A static Holstein distortion of the spinless t–V model on the dimerized zigzag ladder at n = 1/2

Spinless fermions move on an infinite one-dimensional lattice with sites A, B, C and D in each cell. Each cell's bonds, with the far end's cell offset in brackets, are of three types:
  α (strong): A–B, C–D, with t = 1, V = 6
  β (weak): B–C, D–A(1), with t = 0.8, V = 4.8
  γ (second neighbours): A–C, B–D, C–A(1), D–B(1), with t = −0.2, V = 1.2
Each site has four bonds.

  H = Σ_bonds [−t T_ij + V q_i q_j],

with T_ij = c†_i c_j + h.c. and q_i = n_i − ½. There are n = 1/2 fermions per site, or 2 per cell, and e is the ground-state energy per site. A static distortion adds u n_i to H on A and D, and subtracts it on B and C, at an elastic cost Ku² per site, with |u| ≤ 4. For which K does the minimum of Φ = e(u) + Ku² provably lie at u ≠ 0, and where?

Bounds on e, Φ and |u| are rounded outwards (lower ones down, upper ones up), and the limits on K down. Gaps come from the printed numbers.

Lower bounds come from Anderson's argument. In a symmetry-averaged state equivalent terms have equal means, so one cell of H − μ Σ q_i has the same mean as any cluster operator h with the same total coefficient for each type of term. That mean is at least the lowest level of h over all particle numbers. All sites are equivalent. At u ≠ 0 only the symmetries that keep the distortion count, so some types split. The coefficients are optimized on the sites A0 B0 C0 D0 A1 B1, and then on A0 B0 C0 D0 A1 B1 C1 D1 A2 B2 C2 D2 A3, in 4 s a point. Sites are named by position, so B1 is site B of cell 1. Upper bounds are from matrix-product states of bond dimension up to 45. The gap between the two is given relative to the energy 1.3358 that the undistorted trial state gains over uncorrelated sites, filled at random. At u = 0 these have energy 0.

At u = 0, with sites numbered from 1 as listed, the coefficients on six sites, at μ = 0, round to
  h = −0.61(T_12 + T_56)/2 − 1.39 T_34 − 1.6(T_23 + T_45)/2 + 0.55(T_13 + T_46)/2 + 0.25(T_24 + T_35)/2 + 2.42(q_1 q_2 + q_5 q_6)/2 + 9.58 q_3 q_4 + 9.6(q_2 q_3 + q_4 q_5)/2 + 1.03(q_1 q_3 + q_4 q_6)/2 + 3.77(q_2 q_4 + q_3 q_5)/2 − 0.01(q_1 + q_6)/2 + 0.28(q_2 + q_5)/2 − 0.27(q_3 + q_4)/2.
With 0, 1, 2, … fermions the lowest levels are about 6.60, −3.40, −5.00, −5.463, −5.12, −3.21, 6.60. The proved minimum gives e ≥ −5.4632/4 = −1.3658.

At u = 2, the coefficients on six sites, at μ = −0.202, round to
  h = −0.251 T_12 − 1.73 T_34 − 0.019 T_56 − 0.8 T_23 − 0.8 T_45 + 0.134 T_13 + 0.266 T_24 + 0.239 T_35 + 0.161 T_46 + 2.205 q_1 q_2 + 9.613 q_3 q_4 + 0.182 q_5 q_6 + 4.8 q_2 q_3 + 4.8 q_4 q_5 + 0.057 q_1 q_3 + 2.343 q_2 q_4 + 1.134 q_3 q_5 + 1.266 q_4 q_6 − 0.559 q_1 + 3.462 q_4 + 1.501 q_5 − 2.057 q_2 − 1.989 q_3 + 0.45 q_6.
The levels are about 6.20, −4.33, −6.736, −6.736, −6.735, −6.00, 7.00. The proved minimum gives e ≥ −6.7359/4 ≥ −1.6840.

The table's other lower bounds, including all those on 13 sites, come from separate certificates that are not shown. Unless stated otherwise, what follows uses the better lower bound in each row.
u | lower bound, 6 sites | lower bound, 13 sites | upper bound | gap
0 | −1.3658 | −1.3376 | −1.3358 | 0.13%
0.25 | −1.3696 | −1.3422 | – | –
0.5 | −1.3811 | −1.3564 | −1.3551 | 0.097%
1 | −1.4329 | −1.4173 | −1.4169 | 0.030%
1.5 | −1.5330 | −1.5268 | −1.5266 | 0.015%
2 | −1.6840 | −1.6822 | −1.6820 | 0.015%
2.5 | −1.8726 | −1.8721 | −1.8720 | 0.0075%
3 | −2.0840 | −2.0839 | −2.0837 | 0.015%
4 | −2.5409 | −2.5409 | – | –

The lattice distorts if some trial state has Φ below the lower bound at u = 0:
  u = 0.5: (−1.3376 + 1.3551)/0.5² proves it for K < 0.070
  u = 1: (−1.3376 + 1.4169)/1² proves it for K < 0.079
  u = 1.5: (−1.3376 + 1.5266)/1.5² proves it for K < 0.084
  u = 2: (−1.3376 + 1.6820)/2² proves it for K < 0.086
  u = 2.5: (−1.3376 + 1.8720)/2.5² proves it for K < 0.085
  u = 3: (−1.3376 + 2.0837)/3² proves it for K < 0.082
So u ≠ 0 for every K < 0.086. The bound from six sites would reach K < 0.080. If the trial energy at u = 0 were exact, the limit would be 0.086.

A symmetry reverses u, and e is concave in u since H is linear in it. So between grid points e lies above the chords of the lower bounds. At K = 0.069 the best trial state has Φ ≤ −2.0837 + 0.069 × 3² ≤ −1.4627.
range of u | slope of the chord | Φ is at least | verdict
0 to 0.25 | −0.0184 | −1.3389 | excluded
0.25 to 0.5 | −0.0568 | −1.3397 | excluded
0.5 to 1 | −0.1218 | −1.3493 | excluded
1 to 1.5 | −0.219 | −1.3716 | excluded
1.5 to 2 | −0.3108 | −1.4062 | excluded
2 to 2.5 | −0.3798 | −1.4409 | excluded
2.5 to 3 | −0.4236 | −1.4629 | possible
3 to 4 | −0.457 | −1.4696 | possible
Solving for the crossings, and rounding outwards, leaves 2.98 ≤ |u| ≤ 3.63.

At K = 0.047, u = 3 gives Φ ≤ −1.6607, which leaves 2.99 ≤ |u| ≤ 4. At K = 0.1, u = 0 gives Φ ≤ −1.3358, which leaves |u| ≤ 0.34. At K = 0.4, u = 0 gives Φ ≤ −1.3358, which leaves |u| ≤ 0.1.